Diffusion coefficient of a generalized exclusion process with up to 2 particles a site

Each site of an infinite chain holds 0 to 2 particles. Strings of adjacent sites change at these rates:
10 ⇌ 01: 2 both ways
11 ⇌ 02: 2 forward, 1 back
20 ⇌ 11: 1 forward, 2 back
21 ⇌ 12: 4 both ways
In equilibrium the sites are independent, and 0, 1, 2 have probabilities 1/2, 1/4, 1/4. Particles are conserved, so there is no gap: if nothing else is conserved, hydrodynamics predicts that a wave of small wave number k relaxes at the rate Dk². Bound the Green–Kubo coefficient D.

Bounds are rounded outwards (lower ones down, upper ones up). Percentages come from the printed bounds, and the one after “at least” is rounded down.

The density is 3/4, and the particle number's variance per site is χ = 11/16. By the Varadhan–Spohn formula, Dχ is the infimum of ΣPc(d + δG)². The sum is over the forward moves, of probability P, rate c and particle displacement d, and δG is the change in any weighted count G of local patterns. G = 0 gives Dχ ≤ (1/8)(2) + (1/16)(2) + (1/8) + (1/16)(4) = 3/4, so D ≤ 12/11.

Upper bounds. Let N count a pattern, with * for any site. Scaling one count optimally removes b²/A, where b = ΣPc·d·δG and A = ΣPc·δG². For G = N(12) − N(21), the flux Pc splits by (d, δG) as (1, −1): 3/32, (1, 0): 21/64, (1, 1): 1/4, (1, 2): 5/64. The distinct gains from a pattern of up to 3 sites that contains no 0, alone or less its mirror image:
G | b | A | D ≤
N(12) | 5/32 | 19/64 | 0.9713
N(112) | 5/128 | 157/1024 | 1.077
N(122) | 5/128 | 97/1024 | 1.068
N(12) − N(21) | 5/16 | 21/32 | 0.8745
N(112) − N(211) | 5/64 | 111/512 | 1.050
N(122) − N(221) | 5/64 | 75/512 | 1.031
Together, N(12) − N(21) and N(1*2) − N(2*1) have A = [[21,−5], [−5,21]]/32 and b = (5/16, 0). The weights −A⁻¹b = (−105/208, −25/208) remove b·A⁻¹b, and give D ≤ 0.8615.

Lower bounds. Take other reversible rates a, of either sign, on the same moves, such that forward minus backward rates in a window equal h(window less its last site) − h(window less its first). Then ΣPa·δG = 0 for every G, and Cauchy–Schwarz gives Dχ ≥ (ΣPad)²/Σ(Pa²/c).
With each rule padded to 2 sites, take a = 5 for 10→01, 12 for 11→02, 6 for 20→11, 1 for 21→12. Then h = 5[1] + 6[2], where brackets test a pattern. So Dχ ≥ (35/16)²/(677/64), and D ≥ 0.6579.
With each rule padded to 4 sites, take a = 11 for 0100→0010, 13 for 0101→0011, 8 for 0102→0012, 13 for 1100→1010, 15 for 1101→1011, 10 for 1102→1012, 8 for 2100→2010, 10 for 2101→2011, 5 for 2102→2012, 18 for 0110→0020, 24 for 0111→0021, 28 for 0112→0022, 12 for 1110→1020, 18 for 1111→1021, 22 for 1112→1022, 8 for 2110→2020, 14 for 2111→2021, 18 for 2112→2022, 9 for 0200→0110, 6 for 0201→0111, 4 for 0202→0112, 12 for 1200→1110, 9 for 1201→1111, 7 for 1202→1112, 14 for 2200→2110, 11 for 2201→2111, 9 for 2202→2112, 4 for 0210→0120, 19 for 0211→0121, 6 for 0212→0122, 19 for 1210→1120, 34 for 1211→1121, 21 for 1212→1122, 6 for 2210→2120, 21 for 2211→2121, 8 for 2212→2122. Then h = 11[*1*] + 2[*11] − 3[*12] + 9[*2*] + 3[*21] + 5[*22] − 2[1*1] + 3[1*2] + 2[11*] − 12[111] − 20[112] + 3[12*] + 14[121] − 6[122] + 3[2*1] + 5[2*2] − 3[21*] − 20[211] − 4[212] + 5[22*] − 6[221] − 10[222]. So Dχ ≥ (139/32)²/(17129/512), and D ≥ 0.8203.

Optimizing over all patterns, or all such rates, within a window:
sites | independent choices of a | D ≥ | D ≤ | seconds
2 | 2 | 0.6580 | 0.8745 | <0.01
3 | 2 | 0.6580 | 0.8581 | 0.01
4 | 8 | 0.8210 | 0.8551 | 0.09
5 | 16 | 0.8267 | 0.8544 | 0.8
6 | 54 | 0.8468 | – | 0.5

So 0.8468 ≤ D ≤ 0.8544, a width of 0.89% of the upper bound. The uncorrelated estimate G = 0 is too high by at least 27%. With the same rates at other densities (a on 5 sites, G on 4):
density | bound from G = 0 | D ≥ | D ≤
11/172 | 1.549 | 1.528 | 1.530
5/22 | 1.210 | 1.110 | 1.117
3/2 | 1.486 | 1.220 | 1.267
171/92 | 2.349 | 2.257 | 2.274